Three proposed lower bounds for 3 spin-polarized electrons in a 3D trap

In the 3D continuum and in oscillator units, 3 spin-polarized electrons have H = Σ (pᵢ² + rᵢ²)/2 + Σ 6/rᵢⱼ, with three pairs. E is the lowest energy.
Test these claims.
(a) The oscillator shells give at least 13/2, and by convexity the classical potential energy is at least 27/18^(1/3), so E ≥ 13/2 + 27/18^(1/3).
(b) Use 1/r ≥ 3/(2·3.0) − r²/(2·3.0³). Each electron's 2 partners reduce its spring constant by 12/3.0³, and the terms rᵢ·rⱼ average to zero, so E ≥ (13/2)·√(1 − 12/3.0³) + 27/3.0.
(c) The ground state without repulsion, at 13/2, has a mean rᵢⱼ² of 5. By Jensen's inequality E ≥ 13/2 + 18/√5.

Final and intermediate bounds are rounded outwards (lower ones down, upper ones up) unless marked otherwise, with their coefficients rounded in the safe direction. The gap comes from the printed bounds.

1. A determinant. Fill the unit oscillator's orbitals, labelled by Cartesian quanta: (0,0,0) (1,0,0) (0,1,0) for all spins parallel. The pair distribution follows from the form factors ⟨a|e^(ik·r)|b⟩, quoted without e^(−x/2), where x = k²/2. Each mode contributes the Laguerre polynomial Lₙ(y) on the diagonal, and the squared modulus (m!/n!)y^(n−m)[Lₘ^(n−m)(y)]² between m < n quanta, with y half the square of that component of k. The squared form factors between different orbitals average to x/3 for (0,0,0)(1,0,0), (0,0,0)(0,1,0); x²/15 for (1,0,0)(0,1,0).
Averaged over directions, the square of the diagonal form factors' sum is 9 − 4x + 8x²/15.
Exchange removes the sum of all squared moduli, 3 + 8x²/15.
Halving the rest, Σ⟨e^(ik·rᵢⱼ)⟩ = (3 − 2x)e^(−x). By Fourier transformation, xʲe^(−x) adds to ⟨rˢ⟩ the Gaussian's value times (−s/2)(1 − s/2)…(j − 1 − s/2).
In Σ⟨1/rᵢⱼ⟩ the powers of x count as 1, 1/2 times √(2/π), which gives (3 − 1)·√(2/π) ≤ 1.5958.
No particle can lose a quantum, so the centre of mass is in its ground state, and the relative motion has the oscillator energy 2 + 3 = 5, half of it kinetic.

2. The upper bound. Stretching only the relative coordinates by t gives ⟨H⟩ ≤ 3/2 + 5/(2t²) + 5t²/2 + 9.5748/t. At t = 1.4, E ≤ 14.52.

3. A bound that holds. 1/r is convex in r², so 1/r ≥ 3/(2d) − r²/(2d³) for any d > 0, which leaves a solvable oscillator. The sum of rᵢⱼ² is the particle number times the sum of squared distances from the centre of mass, so only the relative modes soften, to a frequency Ω. Here Ω² = 1 − 18/d³ and the constant is 27/d. Filling shells, the relative modes give at least 5Ω. At and near the optimized d:
d = 2.7: Ω = √(1 − 18/2.7³) ≥ 0.2924 and E ≥ 3/2 + 5·0.2924 + 27/2.7 ≥ 12.96
d = 3: Ω = √(1 − 18/3³) ≥ 0.5773 and E ≥ 3/2 + 5·0.5773 + 27/3 ≥ 13.38
d = 3.7: Ω = √(1 − 18/3.7³) ≥ 0.8028 and E ≥ 3/2 + 5·0.8028 + 27/3.7 ≥ 12.81

4. The claims.
(a) comes to 16.80 (rounded down), and is false: the trial state lies at least 2.28 below it. Both numbers use the whole trap.
(b) comes to about 13.84, which the bounds here don't decide. The argument fails. Σ rᵢ·rⱼ over pairs can be as low as −Σ rᵢ²/2, which replaces 2 by 3 for the relative modes.
(c) comes to 14.54 (rounded down), and is false: the trial state lies at least 0.02 below it. Jensen's inequality needs the mean rᵢⱼ² of the interacting state, which is free to expand.

Result: 13.38 ≤ E ≤ 14.52. The gap is 14.2% of the trial energy's rise above the free level, 14.52 − 13/2 = 8.02.